A characteristic polynomial for the quantum dimer model on an open ladder of four rungs

The bonds ⟨ij⟩ are 1–2, 1–3, 2–4, 3–4, 3–5, 4–6, 5–6, 5–7, 6–8, 7–8. The states are the coverings of all sites by disjoint bonds. Each way of re-pairing two dimers has amplitude −t, and adds v to the energy of the covering that allows it. Enclose the lowest eigenvalue E₀ for
  (a) t = 1; v = −1
  (b) t = 1; v = 0

Bounds are rounded outwards (lower ones down, upper ones up). Percentages come from the rounded numbers as printed.

(a) No off-diagonal element is positive, so by Perron–Frobenius some ground state is nonnegative and has every symmetry. Up to the site permutations (1 2)(3 4)(5 6)(7 8) and (1 7)(2 8)(3 5)(4 6), the amplitudes (with their weights) are ψ₁ on [1–2 3–4 5–6 7–8] (1), ψ₂ on [1–2 3–4 5–7 6–8] (2), ψ₃ on [1–2 3–5 4–6 7–8] (1), ψ₄ on [1–3 2–4 5–7 6–8] (1). The weight w counts the configurations that share an amplitude. H is symmetric for the squared norm Σ wψ², and ⟨H⟩ = Σ wψ(Hψ)/Σ wψ². On the amplitudes, H acts as
  (Hψ)₁ = −3ψ₁ − 2ψ₂ − ψ₃
  (Hψ)₂ = −ψ₁ − 2ψ₂ − ψ₄
  (Hψ)₃ = −ψ₁ − ψ₃
  (Hψ)₄ = −2ψ₂ − 2ψ₄
The sums of the principal minors, size by size, are −3 − 2 − 1 − 2 = −8; 4 + 2 + 6 + 2 + 2 + 2 = 18; −2 − 2 − 4 − 2 = −10; 0. So q(x) = det(x − H) = x⁴ + 8x³ + 18x² + 10x = x(x³ + 8x² + 18x + 10).

Expand about a whole number just below the spectrum: q(−5 + u) = u⁴ − 12u³ + 48u² − 70u + 25. The roots u are real because H is Hermitian, and positive because the signs alternate. With cₖ the coefficient of uᵏ, Σ 1/u = −c₁/c₀ and Σ 1/u² = (c₁² − 2c₀c₂)/c₀², and each sum exceeds the term of the lowest root. Σ 1/u = 14/5 gives E₀ ≥ −4.6429 (Newton's step), and Σ 1/u² = (70² − 2·25·48)/25² gives E₀ ≥ −5 + 25/√2500 ≥ −4.5000. The quotient of the sums is a weighted mean of the roots, so E₀ ≤ −5 + 70·25/2500 ≤ −4.3000. The trial state ψ = (10, 6, 3, 5) has Hψ = (−45, −27, −13, −22) and ⟨H⟩ = (−450 − 324 − 39 − 110)/(100 + 72 + 9 + 25) = −923/206 ≤ −4.4805.

Hence −4.5 ≤ E₀ ≤ −4.4805, a gap of 1.3% of the trial energy's depth below the best unsymmetrized configuration (at −3). Numerically (uncertified) E₀ ≈ −4.4812, so the lower bound has 96% of the slack.

(b) Now
  (Hψ)₁ = −2ψ₂ − ψ₃
  (Hψ)₂ = −ψ₁ − ψ₄
  (Hψ)₃ = −ψ₁
  (Hψ)₄ = −2ψ₂
The minors add to 0; −2 − 1 − 2 = −5; 0; 2. So q(x) = x⁴ − 5x² + 2.

Now q(−3 + u) = u⁴ − 12u³ + 49u² − 78u + 38. Σ 1/u = 39/19 gives E₀ ≥ −2.5129, and Σ 1/u² = (78² − 2·38·49)/38² gives E₀ ≥ −3 + 38/√2360 ≥ −2.2178. Their quotient gives E₀ ≤ −3 + 78·38/2360 ≤ −1.7440. The trial state ψ = (6, 5, 3, 5) has Hψ = (−13, −11, −6, −10) and ⟨H⟩ = (−78 − 110 − 18 − 50)/(36 + 50 + 9 + 25) = −32/15 ≤ −2.1333.

Hence −2.2178 ≤ E₀ ≤ −2.1333, a gap of 4.0% of the trial energy's depth below the best unsymmetrized configuration (at 0). Numerically E₀ ≈ −2.1358, so the lower bound has 97% of the slack.